Pairing of 32 active electrons in shells of a spherical metal cluster: quasi-spin bounds

Above 14 frozen levels, the model keeps six levels (2g, 3d, 4s, 1k, 2h, 3f) at ε = 0, 1.5, 2.1, 2.7, 3.1, 5.1 (in model units), with room for Ω = 9, 5, 1, 17, 11, 7 time-reversed pairs. All 32 electrons are paired (seniority 0). With p_j pairs in level j, and S₊ = Σ S_j₊ creating a pair in any state,
H = 3 p₂ + 4.2 p₃ + 5.4 p₄ + 6.2 p₅ + 10.2 p₆ − G S₊S₋, G = 0.1.
Bound the lowest energy E in this sector.

Bounds are rounded outwards (lower ones down, upper ones up), and the terms that go into them to the safe side. Gaps come from the printed numbers, unless stated otherwise.

The levels are quasi-spins 9/2, 5/2, 1/2, 17/2, 11/2, 7/2, with S_j₊S_j₋ = p_j(Ω_j − p_j + 1). The Fermi sea p = (9, 5, 1, 1, 0, 0) gives E ≤ 24.6 − 0.1·(9·1 + 5·1 + 1·1 + 1·17) = 21.4. The total quasi-spin is ≤ 25, so its Casimir gives S₊S₋ ≤ 16·35 = 560 and E ≥ 24.6 − 0.1·560 = −31.4. The state φ that attains 560 fills each level to 8/25, and has energy (8/25)·250.6 − 56 ≤ 24.20.

Schur complement. The state φ draws 16 of 50 places without replacement, so its energy variance is (16·34/49)·[1709.48/50 − (250.6/50)²] ≤ 100.69. Orthogonal to φ the quasi-spin is ≤ 24, so S₊S₋ ≤ 15·34 and H ≥ 24.6 − 0.1·510 = −26.4. The lower root of (24.192 − E)(−26.4 − E) = 100.69 gives E ≥ −28.32.

Cauchy–Schwarz. With weights w = 0.21, 0.13, 0.05, 0.32, 0.2, 0.09 of sum 1, S₊S₋ ≤ Σ S_j₊S_j₋/w_j, so H ≥ Σ f_j(p_j) with convex f_j:
f₁ = −(0.1/0.21) p(10 − p), increments −4.29, −3.33, −2.38, −1.43, …, 3.33
f₂ = 3 p − (0.1/0.13) p(6 − p), increments −0.85, 0.69, 2.23, 3.77, 5.31
f₃ = 4.2 p − (0.1/0.05) p(2 − p), increments 2.20
f₄ = 5.4 p − (0.1/0.32) p(18 − p), increments 0.09, 0.71, 1.34, 1.96, …, 10.09
f₅ = 6.2 p − (0.1/0.2) p(12 − p), increments 0.70, 1.70, 2.70, 3.70, …, 10.70
f₆ = 10.2 p − (0.1/0.09) p(8 − p), increments 2.42, 4.64, 6.87, 9.09, 11.31, 13.53, 15.76
The 16 smallest increments end at 2.20 (next: 2.23) and give p = (7, 2, 1, 4, 2, 0), so E ≥ −10 − 0.154 + 2.2 + 4.1 + 2.4 + 0 ≥ −1.46.

Two-level pieces. Write H as a sum of five pieces, each with one step of the spectrum and a share of G, so that E is at least the sum of their minima. With q pairs above level k, a piece is tridiagonal in q, for two quasi-spins that Perron–Frobenius makes maximal.
k | piece | quasi-spins | q | lowest ≥
1 | 3 q − 0.043 S₊S₋ | 9/2, 41/2 | 7 to 16 | 7.496
2 | 1.2 q − 0.023 S₊S₋ | 7, 18 | 2 to 16 | −2.215
3 | 1.2 q − 0.023 S₊S₋ | 15/2, 35/2 | 1 to 16 | −2.701
4 | 0.8 q − 0.01 S₊S₋ | 16, 9 | 0 to 16 | −3.418
5 | 4 q − 0.001 S₊S₋ | 43/2, 7/2 | 0 to 7 | −0.449
Piece 5 has diagonal (−0.448, 3.558, 7.568, 11.582, 15.6, 19.622, 23.648, 27.678) and off-diagonal −0.001·(56, √5220, √6300, √6448, √5760, 66, √2380). Shifted by 0.449, its pivots are 0.00100, 0.871, 8.01, 12.0, 16.0, 20.1, 24.1, 28 > 0.
Summing all five, E ≥ −1.29.

Barta. No off-diagonal element of H is positive, so E is at least the least local energy Hψ/ψ of any ψ > 0. With the amplitude Π x_j^p_j on each placement of the 16 pairs, Hψ/ψ = Σ 2ε_j p_j − G[16 + (Σ p_j/x_j)(Σ (Ω_j − p_j) x_j)]. For x = 1, 0.658, 0.483, 0.341, 0.305, 0.197, the five lowest of the 5,760 fillings p and the highest are
(0, 0, 0, 0, 9, 7): 127.2 − 0.1·(16 + 65.0412·19.18) ≥ 0.85
(0, 0, 0, 1, 8, 7): 126.4 − 0.1·(16 + 64.696·19.144) ≥ 0.94
(0, 0, 0, 0, 10, 6): 123.2 − 0.1·(16 + 63.244·19.072) ≥ 0.98
(9, 5, 1, 1, 0, 0): 24.6 − 0.1·(16 + 21.602·10.19) ≥ 0.98
(9, 5, 0, 2, 0, 0): 25.8 − 0.1·(16 + 22.464·10.332) ≥ 0.99
(3, 5, 1, 0, 0, 7): 90.6 − 0.1·(16 + 48.203·15.152) ≥ 15.96
So E ≥ 0.85.

The projected BCS state (S₁₊ + 0.49 S₂₊ + 0.37 S₃₊ + 0.28 S₄₊ + 0.24 S₅₊ + 0.13 S₆₊)¹⁶|0⟩/16! has a squared norm of about 4.50, the t¹⁶ coefficient of (1 + t)⁹ (1 + 0.2401 t)⁵ (1 + 0.1369 t) (1 + 0.0784 t)¹⁷ (1 + 0.0576 t)¹¹ (1 + 0.0169 t)⁷. It has ⟨p⟩ ≈ 7.18, 2.38, 0.337, 3.79, 1.91, 0.400 and, from unrounded values, Σ 2ε_j⟨p_j⟩ ≤ 44.962 and ⟨S₊S₋⟩ ≥ 397.5314, so E ≤ 44.962 − 0.1·397.5314 ≤ 5.209. Barta's least and greatest local energies Hψ/ψ for a converged ψ > 0 (5,760 components, 0.2 s) give 5.184 ≤ E ≤ 5.185, with ⟨p⟩ ≈ 7.20, 2.43, 0.334, 3.77, 1.87, 0.401. That upper bound is a gain of 16.215 on the sea, of which this projected state misses 0.15%.

The column G = 0.1 gives the gap from each lower bound above to 5.185, as a share of that gain. The other two use their own gains, and retuned, unrounded bounds.
method | G = 0.025 | G = 0.1 | G = 0.4 | time
Casimir | 3539% | 226% | 31% | <1 ms
Schur | 3689% | 207% | 21% | <1 ms
Cauchy–Schwarz | 558% | 41% | 18% | 0.1 s
two-level pieces | 317% | 40% | 2.3% | 0.1 s
Barta | 294% | 27% | 1.0% | 80 ms